Is the CCSD density matrix that of any state? The methyl anion (CH₃⁻) with C–H at 1.9 Å, (8e, 7o)

The model geometry is C3v, with these bond lengths in Å: each C–H 1.14. Angle: H1–C–H2 100°. From there C–H1, C–H2 and C–H3 are set to 1.9 Å, the pieces moving rigidly. H is the Coulomb Hamiltonian of 8 electrons in the 7 natural orbitals of a ¹A′ CASSCF/6-31G solution, with 1 inner orbital (1 a′) kept full. This finite model is defined by its integrals in double precision, and its lower bounds say nothing about the continuum.

Orbitals (Cs labels; main atomic weights):
1 (a′): C 2s
2 (a′): σ(C–H1); H1 1s 41%, C 2p 38%
3 (a″): σ(C–H2, C–H3); H2/H3 1s 61%, C 2p 38%
4 (a′): σ(C–H); H 1s 52%, C 2p 43%
5 (a′): σ*(C–H); C 2p 56%, H 1s 39%
6 (a′): σ*(C–H1); C 2p 61%, H1 1s 25%
7 (a″): σ*(C–H2, C–H3); C 2p 61%, H2/H3 1s 38%

The determinant Φ with occupations |2222000⟩ lies at −39.1814 hartree. E is H's lowest singlet eigenvalue, in millihartree (mEh) from there, and −E will be called the correlation energy. Which positivity conditions do the CCSD moments break, and does that take the CCSD energy below E?

Energy bounds are rounded outwards (lower ones down, upper ones up), and the Hartree–Fock, MP2, CCSD and CCSD(T) energies towards E. The bounds' gaps, and the percentages that follow, come from the printed numbers.

⟨H⟩ is linear in the one- and two-electron density matrices (the moments), so its minimum under conditions that every state obeys is a lower bound, here certified in interval arithmetic. The minimizing moments are called the optimum. With annihilators a, occupations n = a†a and their total N, ⟨B†B⟩ ≥ 0 for any linear combination B of monomials aa (D), a†a† (Q) or a†a (G). For aaa (T1) or a†aa (T2), the three-electron terms cancel in ⟨B†B + BB†⟩ ≥ 0. The moments are spin-invariant, and obey the sum rules ⟨X(N − 8)⟩ = ⟨XS_z⟩ = 0 for X = 1 or a†a.

Full CI (260 ¹A′ functions) gives a state Ψ with the leading weights |2222000⟩ 0.782, |2121110⟩ 0.035, |2211101⟩ 0.035, |2022020⟩ 0.022, |2202002⟩ 0.022, |2220200⟩ 0.018. Ψ proves E ≤ −154.542 and is numerically exact, so a lower bound's gap to that is its own slack. MP2, CCSD (iterated from the CISD amplitudes) and CCSD(T) are floating-point values for the same H, on the restricted Hartree–Fock solution that Φ relaxes to. Its HOMO–LUMO gap is 0.46 hartree. In mEh from Φ, it lies at −2.483, MP2 at −100.711, CCSD at −152.831 and CCSD(T) at −155.321.

The CCSD moments are symmetrized matrix elements between its left (Λ) and right states. They obey the sum rules and give its energy, but since the two states differ, squares need not be positive. Like the optima, they are uncertified. In this selection, n with no arrow counts both spins, and S is an orbital's spin.
rounded mean of | Ψ | CCSD | DQG+T1+T2 | DQG
n₁ | 1.984 | 1.986 | 1.983 | 1.957
n₂, n₃ | 1.857 | 1.857 | 1.854 | 1.843
n₄ | 1.834 | 1.829 | 1.830 | 1.816
n₅ | 0.161 | 0.164 | 0.165 | 0.192
n₆, n₇ | 0.154 | 0.154 | 0.157 | 0.175
a†₆↑a†₆↓a₂↓a₂↑ | −0.154 | −0.155 | −0.156 | −0.170
a†₅↑a†₅↓a₄↓a₄↑ | −0.138 | −0.142 | −0.141 | −0.123
a†₆↑a†₆↓a₄↓a₄↑ | −0.073 | −0.074 | −0.072 | −0.070
S₂·S₄ | −0.034 | −0.037 | −0.034 | −0.040
S₅·S₆ | −0.033 | −0.037 | −0.034 | −0.041

An eigenvalue is the least value of a condition's mean square over B with coefficients of norm 1. For the CCSD moments:
condition | eigenvalue | its operator B
D | −0.00059 | 0.54 a₆↓a₆↑ − 0.54 a₇↓a₇↑ + 0.45 a₆↓a₅↑ − 0.45 a₆↑a₅↓ + …
Q | −0.00087 | 0.60 a†₂↑a†₂↓ + 0.60 a†₃↑a†₃↓ − 0.47 a†₄↑a†₄↓ − 0.10 a†₁↑a†₄↓ + 0.10 a†₁↓a†₄↑ + …
G | −0.0013 | 0.43 a†₃↑a₅↑ + 0.43 a†₃↓a₅↓ − 0.31 a†₂↑a₇↑ − 0.31 a†₂↓a₇↓ + 0.31 a†₃↑a₆↑ + …
T1 | −0.00025 | 0.44 a₅↓a₅↑a₂↑ + 0.38 a₆↓a₆↑a₁↑ − 0.38 a₇↓a₇↑a₁↑ − 0.28 a₆↓a₆↑a₂↑ + 0.26 a₆↑a₅↓a₁↑ + …
T2 | −0.0041 | 0.33 n₅↓a₄↑ + 0.33 n₅↑a₄↑ + 0.22 n₆↓a₄↑ + 0.22 n₇↓a₄↑ + 0.22 n₆↑a₄↑ + …

CCSD violates D, for example on orbitals 6 [σ*(C–H1)] and 7 [σ*(C–H2, C–H3)]. For B = a₇↑a₆↑, B†B = n₆↑n₇↑ has the mean 0.00549 in Ψ, but −0.00014 in CCSD.

CCSD violates Q, for example on orbitals 2 [σ(C–H1)] and 3 [σ(C–H2, C–H3)]. For B = a†₂↑a†₃↑, B†B = (1−n₂↑)(1−n₃↑) = 1 − n₂↑ − n₃↑ + n₂↑n₃↑ has the mean 0.00454 in Ψ, but −0.00013 in CCSD.

CCSD violates G, for example on orbitals 5 [σ*(C–H)], 6 [σ*(C–H1)] and 7 [σ*(C–H2, C–H3)]. Take B₁ = a†₅↑a₅↓, B₂ = a†₇↑a₇↓ and B₃ = a†₆↑a₆↓.
rounded mean of | Ψ | CCSD
B₁†B₁ = (1−n₅↑)n₅↓ = n₅↓ − n₅↑n₅↓ | 0.04494 | 0.04877
B₂†B₂ = (1−n₇↑)n₇↓ = n₇↓ − n₇↑n₇↓ | 0.03449 | 0.03717
B₃†B₃ = (1−n₆↑)n₆↓ = n₆↓ − n₆↑n₆↓ | 0.03449 | 0.03717
B₁†B₂ = a†₅↓a₅↑a†₇↑a₇↓ = a†₅↓a†₇↑a₇↓a₅↑ | −0.02210 | −0.02450
B₁†B₃ = a†₅↓a₅↑a†₆↑a₆↓ = a†₅↓a†₆↑a₆↓a₅↑ | −0.02210 | −0.02450
B₂†B₃ = a†₇↓a₇↑a†₆↑a₆↓ = a†₆↑a†₇↓a₇↑a₆↓ | −0.01167 | −0.01281
For B = B₁ + B₂ + B₃, the last column gives ⟨B†B⟩ = 0.04877 + 0.03717 + 0.03717 − 2×0.02450 − 2×0.02450 − 2×0.01281 = −0.00051, against 0.00218 in Ψ.

CCSD violates T2, for example on orbitals 5 [σ*(C–H)], 6 [σ*(C–H1)] and 7 [σ*(C–H2, C–H3)]. Take B₁ = a†₇↓a₇↑a₆↑ and B₂ = a†₅↓a₆↑a₅↑ (braces are anticommutators).
rounded mean of | Ψ | CCSD
{B₁†, B₁} = n₆↑n₇↑(1−n₇↓) + (1−n₆↑)(1−n₇↑)n₇↓ = n₇↓ + n₆↑n₇↑ − n₆↑n₇↓ − n₇↑n₇↓ | 0.02282 | 0.02436
{B₂†, B₂} = n₅↑(1−n₅↓)n₆↑ + (1−n₅↑)n₅↓(1−n₆↑) | 0.02285 | 0.02427
{B₁†, B₂} = −[n₆↑ + (1−n₆↑)]a†₅↓a†₇↑a₇↓a₅↑ = −a†₅↓a†₇↑a₇↓a₅↑ | 0.02210 | 0.02450
In the last column the cross term's size exceeds the Cauchy–Schwarz limit √(0.02436×0.02427) = 0.02431. For B = B₁ − B₂, ⟨B†B + BB†⟩ = 0.02436 + 0.02427 − 2×0.02450 = −0.00037, against 0.00147 in Ψ.

The lower bounds L are:
conditions | L | gap over −E | seconds
DQ | −495.425 | 221% | 0.1
DQG | −171.218 | 11% | 0.2
DQG+T1 | −164.245 | 6.3% | 0.4
DQG+T1+T2 | −155.692 | 0.74% | 2.2
Each comes with an identity ⟨H⟩ − L = a sum of squares, which holds for any moments that obey the sum rules. Split by condition, the certificates found give, in mEh:
certificate | moments | D | Q | G | T1 | T2 | rounding | ⟨H⟩ − L
DQ | Ψ | 103.159 | 237.723 | – | – | – | 0.001 | 340.883
DQ | CCSD | 96.550 | 246.044 | – | – | – | 0.000 | 342.594
DQG | Ψ | 0.449 | 6.471 | 9.755 | – | – | 0.001 | 16.676
DQG | CCSD | 0.433 | 6.229 | 11.725 | – | – | 0.000 | 18.387
DQG+T1 | Ψ | 0.000 | 1.618 | 5.147 | 2.937 | – | 0.001 | 9.703
DQG+T1 | CCSD | 0.000 | 1.528 | 7.333 | 2.554 | – | −0.001 | 11.414
DQG+T1+T2 | Ψ | 0.015 | 0.032 | 0.270 | 0.003 | 0.828 | 0.002 | 1.150
DQG+T1+T2 | CCSD | 0.035 | 0.039 | 0.357 | 0.004 | 2.427 | −0.001 | 2.861

CCSD is at least 1.711 mEh above E (about 1.1% of −E), although no state has its moments. CCSD(T) lies within the last pair of printed bounds, which do not say on which side of E it is. MP2 is at least 53.831 mEh above E (about 35% of −E).